The 3dδ level of NeH¹⁰⁺ at R = 0.4 bohr

An electron in ℝ³ has H = −½Δ − 10/r_A − 1/r_B in atomic units, with A and B fixed 0.4 apart. In ξ = (r_A+r_B)/0.4 and η = (r_B−r_A)/0.4, 3dδ has axial angular momentum m = 2, no node in ξ and no node in η. We enclose the 3dδ eigenvalue E.

Bounds are rounded outwards (lower ones down, upper ones up). Gaps and percentages come from the printed numbers, unless stated otherwise.

At R = 0 the level is the 3d state of charge 11, at −121/18. At large R, 3dδ becomes A's n = 3 parabolic state with n₁ = 0, n₂ = 0, at −50/9. The united-atom series −121/18 + (484/567)R² estimates −6.586, without proof.

With E = −(25/2)p², 2r_Ar_B(H−E) splits into
X = −∂(ξ²−1)∂ + 4/(ξ²−1) + p²(ξ²−1) − 4.4ξ on ξ > 1 and Y = −∂(1−η²)∂ + 4/(1−η²) + p²(1−η²) − 3.6η on |η| < 1.
Let α be X's lowest eigenvalue, and β Y's lowest. Both grow with p, and they cancel at the p of 3dδ. So any p and λ with α ≥ λ ≥ −β prove E ≥ −(25/2)p², and the reverse inequalities prove the reverse.

For a lower bound take p = 0.73 and λ = −6.1, and put ν = 4.4/2p = 220/73 and x = 1.46(ξ−1). Expand in Laguerre functions, f = x e^(−x/2) Σ cₖLₖ⁽²⁾(x), whose squared norms go as the binomials C(k+2,2). X is the diagonal 2.92(k+3/2) − ν(ν−1) − 4.4, plus D†D with D = x d/dx + x/2 − 147/73, minus 2.92/(x+2.92). D†D is a sum of squares that link neighbouring k. The last term is −1 plus more squares, since f²x/(x+2.92) is the minimum of (f−d)² + xd²/2.92 over a second series d with coefficients dₖ. Dropping the squares that reach k ≥ 2 can only lower X + 6.1. It leaves a diagonal tail ≥ 4.85 and this form, exact in the proof and rounded here:
−0.9887c₀² + 5.794c₁² + (1.014c₀ + 3c₁)² + (c₀ − d₀)² + 3(c₁ − d₁)² + 1.027(d₀ − d₁)².
Gaussian elimination, here and below on the exact form, gives the pivots 2.03 (d₀), 0.546 (c₀), 3.04 (d₁), 0.835 (c₁). Each negative one counts an eigenvalue under λ, and with no negative pivot, α ≥ −6.1.

On series Σ (2l+1)uₗPₗ⁽²⁾(η) of associated Legendre functions, Y − 6.1 has the form Σ C(l+2,4)[(2l+1)(l²+l−9.7)uₗ² + 3.6(l+3)(uₗ−uₗ₊₁)² + 0.5329(l+3)(l+4)(uₗ−uₗ₊₂)²/(2l+3)]. Dropping the squares that reach l ≥ 6 leaves a tail ≥ 32.3 and this symmetric 4×4 band matrix:
l | diagonal | to l+1 | to l+2 | pivot
2 | 1.784 | −18 | −2.284 | 1.78
3 | 218.9 | −108 | −12.43 | 37.3
4 | 1879 | −378 | – | 1416
5 | 8206 | – | – | 8076
With no negative pivot, β ≥ 6.1 and E ≥ −(25/2)(0.73)² ≥ −6.662.

For an upper bound keep every square, but set the coefficients with k ≥ 2 or l ≥ 6 to zero, which can only raise α and β. At p = 0.725, λ = −6.15 and ν = 88/29, X + 6.15 gives
−1.074c₀² + 5.479c₁² + (1.034c₀ + 3c₁)² + 3(0.03448c₁)² + (c₀ − d₀)² + 3(c₁ − d₁)² + 1.034(d₀ − d₁)² + 4.138d₁²,
which is about −0.52 at (d₀, c₀, d₁, c₁) = (2, 5, 0, −1), so α < −6.15. Y − 6.15 gives Σ C(l+2,4)[(2l+1)(l²+l−9.75)uₗ² + 3.6(l+3)(uₗ−uₗ₊₁)² + 0.525625(l+3)(l+4)(uₗ−uₗ₊₂)²/(2l+3)], which is about −277 at (u₂, u₃, u₄, u₅) = (100, 9, 1, 0). So β < 6.15 and E < −6.570.

Keeping N Laguerre and L Legendre terms, and tuning p, gives these bounds on E. The spreads are the distances between the two bounds on α, and on β, at the true p.
N | L | α spread | β spread | lower | upper | gap/(−E) | time
0 | 0 | – | – | −11.9 | none | – | 6 ms
2 | 2 | 9×10⁻⁵ | 0.7 | −7.19 | −6.60 | 8.9% | 6 ms
2 | 4 | 9×10⁻⁵ | 0.0003 | −6.61009 | −6.60977 | 0.0048% | 7 ms
3 | 6 | 4×10⁻⁶ | 2×10⁻⁸ | −6.6097979 | −6.6097951 | 4.2×10⁻⁵% | 7 ms
4 | 6 | 3×10⁻⁷ | 2×10⁻⁸ | −6.60979627 | −6.60979599 | 4.2×10⁻⁶% | 6 ms
The first row, with no squares, solves 6p + 2.2/p − 4.84/p² = 3. With long cuts but one whole group of squares omitted, the bound is −9.97 without 3.6(1−η) (51% too low), −7.03 without the differences of the dₖ (6.4% too low), −7.00 without D†D (5.9% too low) and −6.98 without p²(1−η²) (5.6% too low). The estimate −6.586 was 0.36% too high.

Uncertified, the eigenfunctions of X and Y for 3dδ have ⟨ξ⟩ = 3.840, ⟨ξ²⟩ = 16.95, ⟨η⟩ = 0.169 and ⟨η²⟩ = 0.163. So ⟨1/r_A⟩ = 5(3.840 + 0.169)/(16.95 − 0.163) = 1.19, ⟨1/r_B⟩ = 5(3.840 − 0.169)/(16.95 − 0.163) = 1.09. Their unrounded values give ⟨−½Δ⟩ = 6.42 and, by the virial theorem, dE/dR = 0.47.

Going through the united atom's n = 3 shell, cuts that reach a gap of 0.01% before rounding give:
level | ξ, η nodes | p | N | L | E
3sσ | 2, 0 | 0.71 | 5 | 5 | [−6.3218, −6.3215]
3pσ | 1, 1 | 0.74 | 3 | 6 | [−6.8275, −6.8273]
3pπ | 1, 0 | 0.72 | 5 | 5 | [−6.4867, −6.4864]
3dσ | 0, 2 | 0.74 | 3 | 6 | [−6.8919, −6.8913]
3dπ | 0, 1 | 0.74 | 4 | 5 | [−6.7553, −6.7547]
3dδ | 0, 0 | 0.73 | 2 | 4 | [−6.6101, −6.6097]
This proves 3dσ < 3pσ < 3dπ < 3dδ < 3pπ < 3sσ.